One electron on the bare nuclei of C₄H₇N (SMILES C=C/C=C/N)

The 12 nuclei of C₄H₇N are fixed by this idealized Z-matrix, in bohr and degrees:
C1
C2 C1 2.55
C3 C2 2.75 C1 123
C4 C3 2.55 C2 123 C1 180
N5 C4 2.6 C3 127 C2 180
H6 C1 2.05 C2 120 C3 180
H7 C1 2.05 C2 122 C3 0
H8 C2 2.05 C1 119 H6 0
H9 C3 2.05 C2 117 C1 0
H10 C4 2.05 C3 121 C2 0
H11 N5 1.9 C4 114 C3 −20
H12 N5 1.9 C4 114 C3 −150
One nonrelativistic electron in ℝ³ has H = −½Δ − Σ Zᵢ/rᵢ in atomic units. We enclose the deepest levels of this ion, C₄H₇N³⁷⁺.

Bounds are rounded outwards (lower ones down, upper ones up). Percentages come from the printed numbers.

Near a nucleus Z, the other 11 attract by Φ + U₁ + U₂ + …, where the multipole Uₗ has the angular mean square (Mₗrˡ)²/(2l+1), so M₁ is the field. Its 1s level should be near e = −Z²/2 − Φ. Distances are shown rounded, but all sums use them unrounded.
C1: Φ = 6/2.55 + 6/4.66 + 6/6.99 + 7/9.26 + 2×1/2.05 + 1/3.97 + 1/5.08 + 1/7.67 + 1/9.48 + 1/10.7 ≈ 7.009, so e ≈ −25.009. The fields, 0.92 from C2, 0.28 from C3, 0.24 from H6, 0.24 from H7 and 7 more, combine to M₁ = 1.24; M₂ = 0.448 and M₃ = 0.212.
C2: Φ = 6/2.55 + 6/2.75 + 6/4.66 + 7/7.12 + 1/3.99 + 1/4.03 + 1/2.05 + 1/4.11 + 1/5.13 + 1/7.68 + 1/8.40 ≈ 8.480, so e ≈ −26.480. The fields, 0.92 from C1, 0.79 from C3, 0.28 from C4, 0.24 from H8 and 7 more, combine to M₁ = 0.764; M₂ = 0.537 and M₃ = 0.246.
C3: Φ = 6/4.66 + 6/2.75 + 6/2.55 + 7/4.61 + 1/6.51 + 1/5.17 + 1/4.13 + 1/2.05 + 1/4.01 + 1/4.96 + 1/6.11 ≈ 9.033, so e ≈ −27.033. The fields, 0.92 from C4, 0.79 from C2, 0.33 from N5, 0.28 from C1 and 7 more, combine to M₁ = 0.697; M₂ = 0.580 and M₃ = 0.245.
C4: Φ = 6/6.99 + 6/4.66 + 6/2.55 + 7/2.6 + 1/8.65 + 1/7.71 + 1/5.11 + 1/3.99 + 1/2.05 + 2×1/3.79 ≈ 8.898, so e ≈ −26.898. The fields, 1.0 from N5, 0.92 from C3, 0.28 from C2, 0.24 from H10 and 7 more, combine to M₁ = 0.781; M₂ = 0.631 and M₃ = 0.279.
N5: Φ = 6/9.26 + 6/7.12 + 6/4.61 + 6/2.6 + 1/11.1 + 1/9.62 + 1/7.71 + 1/5.15 + 1/3.87 + 2×1/1.9 ≈ 6.929, so e ≈ −31.429. The fields, 0.89 from C4, 0.28 from C3, 0.28 from H11, 0.28 from H12 and 7 more, combine to M₁ = 1.25; M₂ = 0.391 and M₃ = 0.235.

Cutting space into disjoint balls and their exterior, with Neumann conditions, lowers every level. For a nucleus alone in a ball of radius d, the slopes of hydrogen's regular s and p solutions at Zd give floors, in units of Z²: N (d = 0.8) has its first two levels above −0.503×49 and −0.181×49; C (d = 0.9) has its first two levels above −0.504×36 and −0.183×36; H (d = 0.6) has no level under −2.557. In C3's ball the others attract by at most Σ Z/(distance − 0.9) ≈ 6/3.76 + 6/1.85 + 6/1.65 + 7/3.71 + 1/5.61 + 1/4.27 + 1/3.23 + 1/1.15 + 1/3.11 + 1/4.06 + 1/5.21, which rounds up to 12.8. The exterior's potential is harmonic, so it is lowest on some ball's surface. For each ball, here are that attraction, the floors under its first two levels, and the floor under the potential on its surface.
ball | others | first | second | surface
C1 | 9.8 | −28.0 | −16.4 | −16.5
C2 | 12.0 | −30.2 | −18.6 | −18.7
C3, C4 | 12.8 | −31.0 | −19.4 | −19.5
N5 | 9.3 | −34.0 | −18.2 | −18.1
H9 (the worst H) | 11.7 | −14.3 | – | −13.4
So at most 5 levels lie under ρ = −19.5, set by C3's surface, and the ground energy is at least −34, against −722 for the united atom.

With that count, Temple's lower bound lies about σ²/(−19.5 − e) under the energy of a trial function with variance σ². A plain 1s has σ² ≈ M₁²/Z² + 9M₂²/2Z⁴ + 45M₃²/Z⁶. The factor 1 + Σ Uₗ(1/(lZ²) + r/((l+1)Z)), over l ≤ L, cancels those multipoles and gains about 9M₁²/4Z⁴ + 15M₂²/2Z⁶ + 525M₃²/8Z⁸.
C1: σ² ≈ 1.24²/36 + 0.448²/288 + 0.212²/1037 ≈ 0.043, and with every remainder bounded it is at most 0.044, costing 0.044/5.51 = 0.0080. Polarizing gains 0.0027 + 3.2×10⁻⁵ + 1.8×10⁻⁶, and leaves σ² ≤ 0.0012, 0.00015, 8.6×10⁻⁵ for L = 1, 2, 3.
C2: σ² ≈ 0.764²/36 + 0.537²/288 + 0.246²/1037 ≈ 0.017, and with every remainder bounded it is at most 0.018, costing 0.018/6.98 = 0.0026. Polarizing gains 0.0010 + 4.6×10⁻⁵ + 2.4×10⁻⁶, and leaves σ² ≤ 0.0012, 9.5×10⁻⁵, 1.9×10⁻⁵ for L = 1, 2, 3.
C3: σ² ≈ 0.697²/36 + 0.580²/288 + 0.245²/1037 ≈ 0.015, and with every remainder bounded it is at most 0.015, costing 0.015/7.53 = 0.0020. Polarizing gains 0.00084 + 5.4×10⁻⁵ + 2.3×10⁻⁶, and leaves σ² ≤ 0.0014, 9.5×10⁻⁵, 1.6×10⁻⁵ for L = 1, 2, 3.
C4: σ² ≈ 0.781²/36 + 0.631²/288 + 0.279²/1037 ≈ 0.018, and with every remainder bounded it is at most 0.019, costing 0.019/7.40 = 0.0026. Polarizing gains 0.0011 + 6.4×10⁻⁵ + 3.0×10⁻⁶, and leaves σ² ≤ 0.0016, 0.00013, 2.4×10⁻⁵ for L = 1, 2, 3.
N5: σ² ≈ 1.25²/49 + 0.391²/534 + 0.235²/2614 ≈ 0.032, and with every remainder bounded it is at most 0.033, costing 0.033/11.9 = 0.0028. Polarizing gains 0.0015 + 9.7×10⁻⁶ + 6.3×10⁻⁷, and leaves σ² ≤ 0.00042, 5.0×10⁻⁵, 2.3×10⁻⁵ for L = 1, 2, 3.

Lehmann's method treats the 5 functions together: if (H−λ)(H−ρ) is negative on the span of m of them, m levels lie between λ and ρ. Terms between sites are bounded by Cauchy–Schwarz. This and Ritz's upper bounds take 0.7 s of interval arithmetic. The table has each level's enclosure without polarization, its widths before rounding as L grows, and the best enclosure.
level | near | L=0 | widths at L=1, 2, 3 | best | width/Φ
1 | N5 | [−31.4319, −31.4291] | 3×10⁻⁵, 4×10⁻⁶, 2×10⁻⁶ | [−31.430651, −31.430649] | 3×10⁻⁵%
2 | C3 | [−27.0351, −27.0330] | 0.0002, 2×10⁻⁵, 8×10⁻⁶ | [−27.033983, −27.033973] | 0.0001%
3 | C4 | [−26.9009, −26.8982] | 0.0002, 3×10⁻⁵, 1×10⁻⁵ | [−26.89941, −26.89939] | 0.0002%
4 | C2 | [−26.4822, −26.4796] | 0.0002, 1×10⁻⁵, 4×10⁻⁶ | [−26.480734, −26.480730] | 5×10⁻⁵%
5 | C1 | [−25.0166, −25.0086] | 0.0002, 3×10⁻⁵, 2×10⁻⁵ | [−25.01136, −25.01133] | 0.0004%

The C levels spread over at least 2.02, from C3 up to C1. To more digits C1's e is in [−25.0086181, −25.0086180], so level 5 lies between 0.00271 and 0.00275 below it. The balls' −34 was 8.2% too low.